A donor at the centre of a square quantum well in a magnetic field

An electron between hard walls at z = 0 and 0.5 has H = ½(p + A)² − 1/r, with r measured from z = 0.25 on the axis, and A = (−y, x), in effective atomic units. In the continuum, enclose E, the lowest level with L_z = 0 that is even about the midplane, measured from 2π² + 1.

Bounds are rounded outwards (lower ones down, upper ones up), with the costs Δ rounded down, and θ and the lowest K up. Percentages come from the printed bounds, and the one after “at most” is rounded up.

With ρ the distance in the plane, 1/r ≤ 1/ρ, and dropping the diamagnetic term gives the two-dimensional level n = 1/2, E ≥ −2 − 1, the last term being B(L_z − 1)/2.

Subband n is sin(nπz/0.5). The next six subbands of even parity, 3, 5, 7, 9, 11 and 13, cost 8, 24, 48, 80, 120 and 168 times 2π² more than the lowest, or at least Δ = 157, 473, 947, 1579, 2368 and 3316. Hydrogen's ground state and the diamagnetic inequality give ⟨1/r⟩ ≤ √(2⟨K⟩) for the whole kinetic energy K. The ratio of that bound to K's excess over the threshold falls as K grows. So in the higher subbands it is greatest at their lowest K, about 179, where it's √358/157 ≤ θ = 0.13. So 0.87Δ is left after the attraction. Let V(ρ) be the elements of 1/r from the lowest subband, with V₁ the diagonal one. Keeping that subband alone, the planar well of depth V₁ bounds E from above. Completing a square with each higher subband's remaining cost gives the deeper well W = V₁ + ΣV²/(0.87Δ), which bounds it from below. The table shows three of the V. Its W sums five, unrounded, and charges the rest of the variance to the sixth Δ.
ρ | 1/ρ | V₁ | V to 3 | V to 5 | V to 7 | variance of 1/r | W | 0.9/ρ + 0.16 + 0.5ρ²
0.02 | 50.0 | 19.3 | −10 | 6.1 | −4.1 | 170 | 20.2 | 45.2
0.03 | 33.3 | 16.2 | −7.3 | 3.8 | −2.3 | 76 | 16.7 | 30.2
0.05 | 20.0 | 12.5 | −4.3 | 1.7 | −0.79 | 22 | 12.6 | 18.2
0.08 | 12.5 | 9.37 | −2.3 | 0.54 | −0.20 | 5.7 | 9.41 | 11.4
0.1 | 10.0 | 8.02 | −1.6 | 0.26 | −0.087 | 2.7 | 8.04 | 9.17
0.2 | 5.00 | 4.61 | −0.39 | −0.011 | −0.010 | 0.15 | 4.61 | 4.68
0.3 | 3.33 | 3.20 | −0.14 | −0.014 | −0.0053 | 0.020 | 3.20 | 3.21
0.5 | 2.00 | 1.97 | −0.035 | −0.0053 | −0.0018 | 0.0013 | 1.97 | 2.09
0.9 | 1.11 | 1.11 | −0.0063 | −0.0011 | −3.8e-4 | 4.2e-5 | 1.11 | 1.57
1 | 1.00 | 0.996 | −0.0046 | −8.2e-4 | −2.8e-4 | 2.2e-5 | 0.996 | 1.56
The last column is proved to exceed W, so E ≥ −1 − 0.16 − 0.9²/(2·0.5²) ≥ −2.78. The mean squared separation along z is 0.25·(1/12 − 0.5/π²) ≈ 0.008168, so far out V₁ ≈ 1/ρ − 0.00408/ρ³.

Fine staircases put V₁'s level between −2.1895 and −2.1835, so E ≤ −2.1835. All the V² add up to the variance of 1/r in the lowest subband, so W's sum can stop after a few terms, with the remainder charged to the next Δ:
terms | next Δ | lower | gap/binding | seconds
0 | 157 | −2.2035 | 0.92% | 0.6
1 | 473 | −2.1991 | 0.71% | 0.5
2 | 947 | −2.1984 | 0.68% | 0.5
3 | 1579 | −2.1982 | 0.67% | 0.6
5 | 3316 | −2.1980 | 0.66% | 0.6
So one subband misses at most 0.67% of the binding energy, which is taken at the upper bound. The staircases' own error is 41% of the last gap.

The one-subband state has ⟨ρ⟩ ≈ 0.545 and ⟨V₁⟩ ≈ 2.80, and ⟨V²⟩/Δ is 1.0/157 ≈ 0.0064 for 3, 0.29/473 ≈ 6.1e-4 for 5, 0.15/947 ≈ 1.6e-4 for 7, 0.086/1579 ≈ 5.4e-5 for 9 and 0.057/2368 ≈ 2.4e-5 for 11 (uncertified).

Moving the donor (at the centre only odd n couple):
its z | θ | lower | upper | gap/binding
0.25 | 0.13 | −2.1980 | −2.1835 | 0.66%
0.1875 | 0.22 | −2.1325 | −2.1093 | 1.1%
0.125 | 0.22 | −1.9559 | −1.9313 | 1.3%
0.0625 | 0.22 | −1.7466 | −1.7330 | 0.78%
0 | 0.22 | −1.57221 | −1.56551 | 0.43%
−0.125 | 0.22 | −1.32874 | −1.32525 | 0.26%